Lower bounds from spin-reflection positivity for an acyclic C₉H₁₁ radical in the Pariser–Parr–Pople model

The molecule is C₉H₁₁, with the SMILES [CH2]C(C=C)=CC=CC=C. Its nine carbons, numbered in that order, have one π orbital each, and the eight bonds are 1–2–3–4, 5–6–7–8–9 and 2–5. The Hamiltonian is H = −t Σ hᵢⱼ + U Σ nᵢ↑nᵢ↓ + Σ Vᵢⱼ(nᵢ − 1)(nⱼ − 1), where hᵢⱼ = Σσ (c†ᵢσ cⱼσ + h.c.) hops along a bond. Here t = 2.4 eV and U = 8 eV. The geometry is idealized as flat, with bonds of 1.4 Å and 120° angles; 5–2–3–4, 3–2–5–6, 2–5–6–7, 5–6–7–8 and 6–7–8–9 are trans. The last sum has each pair of atoms once. At r Å apart, Vᵢⱼ is the screened form U/(2√(1 + 0.6117r²)) rounded to 0.01 eV, which at the shortest distances gives 2.70 eV at 1.40 Å, 1.87 eV at 2.42 Å and 1.66 eV at 2.80 Å.

E(M) is the lowest energy of this finite lattice model with nine π electrons and Sᶻ = M, that is, with total spin at least M. We certify these energies and the spin gap.

Bounds are rounded outwards (lower ones down, upper ones up), unless marked ≈. Differences and percentages come from the printed numbers, and errors marked < are rounded up.

Atoms 1, 3, 5, 7 and 9 form one sublattice, against four in the other, and we start from half the difference, M = 1/2. Exchange particles and holes for the down spins, with a sign on one sublattice. A state becomes a 126×126 matrix W, indexed by the occupations a of five up electrons and b of five down holes. H acts as L(W) = TW + WT + D∘W, where T is the spinless hopping, ∘ multiplies entries, and D(a, b) = ½Σᵢⱼ Vᵢⱼ(aᵢ − bᵢ)(aⱼ − bⱼ) with Vᵢᵢ = 8 eV. Moving one electron from atom 1 to 2 costs D = 8 − 2.7 = 5.3 eV. The matrix V has no eigenvalue below 4.71 eV, so the cross term −a·Vb is minus a Gram matrix.

Replacing a Hermitian W by |W| can't raise that term and changes no other, so some lowest state has W₀ ⪰ 0 (Lieb). If W ≻ 0 and L(W) ⪰ eW, then E(1/2) tr(W₀W) = tr(W₀L(W)) ≥ e tr(W₀W). This matrix form of Barta's bound needs only 126×126 factorizations for 15,876 amplitudes. The Hückel levels are ±4.800, ±3.883, ±2.400, ±1.483 and 0 eV. W = 1 has L(W) = 2T, so the lowest five give e ≈ 2×(−12.566) = −25.132 eV. The best determinant found gives −13.96596 eV and a converged Lanczos vector −15.62143 eV. Errors below are measured from the latter, as shares of the correlation energy between the two, 1.65547 eV.

The matrix exp(−βT) is a projected spin-density-wave state, and multiplying its entries by exp(−gD), a Jastrow factor, keeps it positive (β and g are in 1/eV). With tr W² = 1 and δ = 10⁻⁷ added to the diagonal, the largest e and the Rayleigh quotient bracket E(1/2) (a dash is below −100):

β | g = 0 | g = 0.02 | g = 0.05 | g = 0.07 | g = 0.1
0.2 | [−17.6, −12.6] | [−18.0, −12.1] | [−18.7, −11.2] | [−19.1, −10.5] | [−19.7, −9.5]
0.4 | [–, −14.4] | [−42, −14.64] | [−16.7, −14.6] | [−16.8, −14.3] | [−17.5, −13.6]
0.5 | [–, −14.3] | [−67, −14.77] | [−20.8, −15.04] | [−16.35, −14.96] | [−17.0, −14.5]
1 | [–, −13.5] | [–, −14.3] | [−43, −15.11] | [−31, −15.36] | [−22.8, −15.36]
2 | [–, −13.1] | [–, −13.9] | [−73, −14.86] | [−56, −15.19] | [−42, −15.30]
5 | [–, −13.0] | [–, −13.9] | [–, −14.79] | [−79, −15.13] | [−59, −15.25]

The best lower bound here, at β = 0.5 and g = 0.07, errs by 44%, and the best upper bound, at β = 1 and g = 0.07, by 16%. The latter state's own lower bound is worse than that of W = 1. Lanczos vectors grown from W = 1 needn't be positive, so δ is tuned for their lower bounds.

steps | least eigenvalue of W | δ | E(1/2) ≥ | error | E(1/2) ≤ | error
4 | −0.04 | 0.1 | −18.36 | 165% | −13.380 | 135%
8 | −0.01 | 0.1 | −17.28 | 100% | −15.412 | 13%
12 | −0.005 | 0.03 | −18.67 | 184% | −15.604 | 1.1%
16 | −3×10⁻⁴ | 0.003 | −16.79 | 71% | −15.6203 | 0.068%
24 | −5×10⁻⁵ | 3×10⁻⁴ | −15.77 | 9.0% | −15.62142 | 0.00060%
32 | −2×10⁻⁶ | 3×10⁻⁵ | −15.633 | 0.70% | −15.62143 | <0.0007%

After 78 Lanczos steps, W's eigenvalues begin 0.880, 0.252, 0.216, 0.183 and 0.146. With δ = 10⁻⁷ it proves −15.62146 ≤ E(1/2) ≤ −15.62143 eV, in 0.1 s. Other sectors go the same way.

M | size of W | free electrons | E(M) ≥ | E(M) ≤ | E(M) − E(M − 1)
1/2 | 126 | −25.132 | −15.6215 | −15.6214 | –
3/2 | 84 | −22.166 | −13.7212 | −13.7211 | [1.9002, 1.9004]
5/2 | 36 | −17.366 | −10.7698 | −10.7696 | [2.9513, 2.9516]
7/2 | 9 | −9.600 | −5.9209 | −5.9208 | [4.8487, 4.8490]
9/2 | 1 | 0.000 | 0.0000 | 0.0000 | [5.9208, 5.9209]

So the ground state is a doublet, and the lowest state of higher spin is 1.9002 to 1.9004 eV above it, against 2.966 eV for free electrons.